Thermal magnetization of the spin-½ Heisenberg ferromagnet in a field on the edge-decorated diamond lattice at T = 10

The infinite edge-decorated diamond lattice has sites A to F in each cell (x,y,z). The bonds are A–B, A–F(0,0,−1), B–C, B–D, B–E(−1,0,0), C–F(0,−1,0), D–F, E–F and their translates, where a bare letter means cell 0. Each site has Pauli matrices σ = (X, Y, Z), and H is the sum of −σᵢ·σⱼ over bonds and −4 Zᵢ over sites. Bound ⟨Z₁⟩, where spin 1 is on A, in any equilibrium state at temperature T = 10 that has all of H's symmetries.

Bounds are rounded outwards (lower ones down, upper ones up), unless marked "about". Gaps come from the printed numbers.

In equilibrium no local operator a can lower the free energy, which gives the energy–entropy balance ⟨a†[H,a]⟩/T ≥ ⟨a†a⟩ ln(⟨a†a⟩/⟨aa†⟩). The right side is convex, and so at least its tangent (1 + t)⟨a†a⟩ − c⟨aa†⟩ whenever c ≥ eᵗ.

Number the nearby sites 2 = B, 3 = F(0,0,−1), 4 = C, 5 = D, 6 = E(−1,0,0). Then [H, X₁] = 2iZ₁Y₂ − 2iY₁Z₂ + 2iZ₁Y₃ − 2iY₁Z₃ − 8iY₁ and [H, Z₁] = 2iY₁X₂ − 2iX₁Y₂ + 2iY₁X₃ − 2iX₁Y₃, and so on. Symmetry, with complex conjugation, reduces the averages needed below to m₁ = ⟨Z₁⟩, m₂ = ⟨Z₂⟩, m₃ = ⟨Z₁Z₂⟩, m₄ = ⟨X₁X₂⟩, m₅ = ⟨X₁X₂Z₄⟩, m₆ = ⟨Z₁Z₂Z₄⟩, m₇ = ⟨Z₁Z₄⟩, m₈ = ⟨X₁X₂Z₃⟩, m₉ = ⟨Z₂Z₃⟩, m₁₀ = ⟨X₁Z₂X₄⟩, m₁₁ = ⟨Z₁X₂X₃⟩ and m₁₂ = ⟨Z₁Z₂Z₃⟩. Each inequality is scaled to whole numbers.

For a lower bound:
a = X₂ + iY₂ − Z₁X₂ − iZ₁Y₂ has ⟨a†a⟩ = 4 − 4m₁ − 4m₂ + 4m₃, ⟨aa†⟩ = 4 − 4m₁ + 4m₂ − 4m₃ and ⟨a†[H,a]⟩ = −24 + 24m₂ + 32m₄ − 24m₅ − 24m₆ + 24m₇ − 8m₈, and with t = 0, c = 1 gives −3 + 13m₂ − 10m₃ + 4m₄ − 3m₅ − 3m₆ + 3m₇ − m₈ ≥ 0.
a = X₁ + iY₁ has ⟨a†a⟩ = 2 − 2m₁, ⟨aa†⟩ = 2 + 2m₁ and ⟨a†[H,a]⟩ = −16 + 16m₁ − 8m₂ + 8m₃ + 8m₄, and with t = −1/2, c = 5/8 gives −27 + 77m₁ − 16m₂ + 16m₃ + 16m₄ ≥ 0.
a = X₂ − X₁ + iY₁Z₂ − iZ₁Y₂ has ⟨a†a⟩ = 4 + 4m₃, ⟨aa†⟩ = 4 − 4m₃ − 8m₄ and ⟨a†[H,a]⟩ = 16 + 32m₁ + 32m₂ + 32m₃ + 32m₄ + 12m₇ + 4m₉, and with t = 1, c = 11/4 gives 23 + 16m₁ + 16m₂ − 79m₃ − 94m₄ + 6m₇ + 2m₉ ≥ 0.
a = X₂ + iY₂ + Z₁X₂ + iZ₁Y₂ has ⟨a†a⟩ = 4 + 4m₁ − 4m₂ − 4m₃, ⟨aa†⟩ = 4 + 4m₁ + 4m₂ + 4m₃ and ⟨a†[H,a]⟩ = −40 − 64m₁ + 40m₂ + 64m₃ + 48m₄ + 24m₅ + 24m₆ − 24m₇ − 8m₈, and with t = −1, c = 3/8 gives −25 − 49m₁ + 55m₂ + 79m₃ + 48m₄ + 24m₅ + 24m₆ − 24m₇ − 8m₈ ≥ 0.
Added with weights 10, 21, 5, 2, these make −532 + 1599m₁ − 16m₂ − m₃ + 2m₄ + 18m₅ + 18m₆ + 12m₇ − 26m₈ + 10m₉ ≥ 0. As no m exceeds 1 in size, m₁ ≥ 11/41, about 0.268.

For an upper bound:
a = X₁ − iY₁ has ⟨a†a⟩ = 2 + 2m₁, ⟨aa†⟩ = 2 − 2m₁ and ⟨a†[H,a]⟩ = 16 + 16m₁ + 8m₂ + 8m₃ + 8m₄, and with t = 1, c = 11/4 gives 31 − 79m₁ + 8m₂ + 8m₃ + 8m₄ ≥ 0.
a = X₂ − iY₂ − X₁ + iY₁ has ⟨a†a⟩ = 4 + 2m₁ + 2m₂ − 4m₄, ⟨aa†⟩ = 4 − 2m₁ − 2m₂ − 4m₄ and ⟨a†[H,a]⟩ = 32 + 36m₁ + 28m₂ + 32m₃ − 12m₅ − 4m₈ + 12m₁₀ + 4m₁₁, and with t = 3/2, c = 9/2 gives 28 − 26m₁ − 28m₂ + 8m₃ − 20m₄ − 3m₅ − m₈ + 3m₁₀ + m₁₁ ≥ 0.
a = X₁ + X₁Z₂ − iY₁ − iY₁Z₂ has ⟨a†a⟩ = 4 + 4m₁ + 4m₂ + 4m₃, ⟨aa†⟩ = 4 − 4m₁ + 4m₂ − 4m₃ and ⟨a†[H,a]⟩ = 40 + 40m₁ + 48m₂ + 48m₃ + 32m₄ + 24m₅ + 8m₈ + 8m₉ + 8m₁₂, and with t = 3/2, c = 9/2 gives 15 − 30m₁ + 16m₂ − 29m₃ + 4m₄ + 3m₅ + m₈ + m₉ + m₁₂ ≥ 0.
Added with weights 8, 4, 3, these make 405 − 826m₁ + 9m₃ − 4m₄ − 3m₅ − m₈ + 3m₉ + 12m₁₀ + 4m₁₁ + 3m₁₂ ≥ 0. As no m exceeds 1 in size, m₁ ≤ 222/413, about 0.538.

Imposing this for every a on k connected sites, at 12 equally spaced t up to ±1.1, with stationarity and positive density matrices on k + 1 sites, is a semidefinite program. Gaps are relative to the last interval's midpoint, 0.450.
k | shapes of k sites | unknown averages | m₁ ≥ | m₁ ≤ | gap | time
1 | 2 | 4 | 0.192 | 0.541 | 78% | 0.1 s
2 | 1 | 14 | 0.396 | 0.486 | 20% | 0.2 s
3 | 2 | 42 | 0.426 | 0.474 | 11% | 2 s

At k = 3, the range is [−1.000, 1.000] without the balance inequalities, [0.425, 1.000] with only the negative t, [0.291, 0.474] with only the positive t, and [0.424, 0.478] with four t up to ±0.9. Leaving out stationarity gives [0.423, 0.475]. At other temperatures, with the t spaced to suit, it is [0.102, 0.107] at T = 40, [0.210, 0.225] at T = 20, [0.753, 0.815] at T = 5 and [0.962, 0.981] at T = 5/2.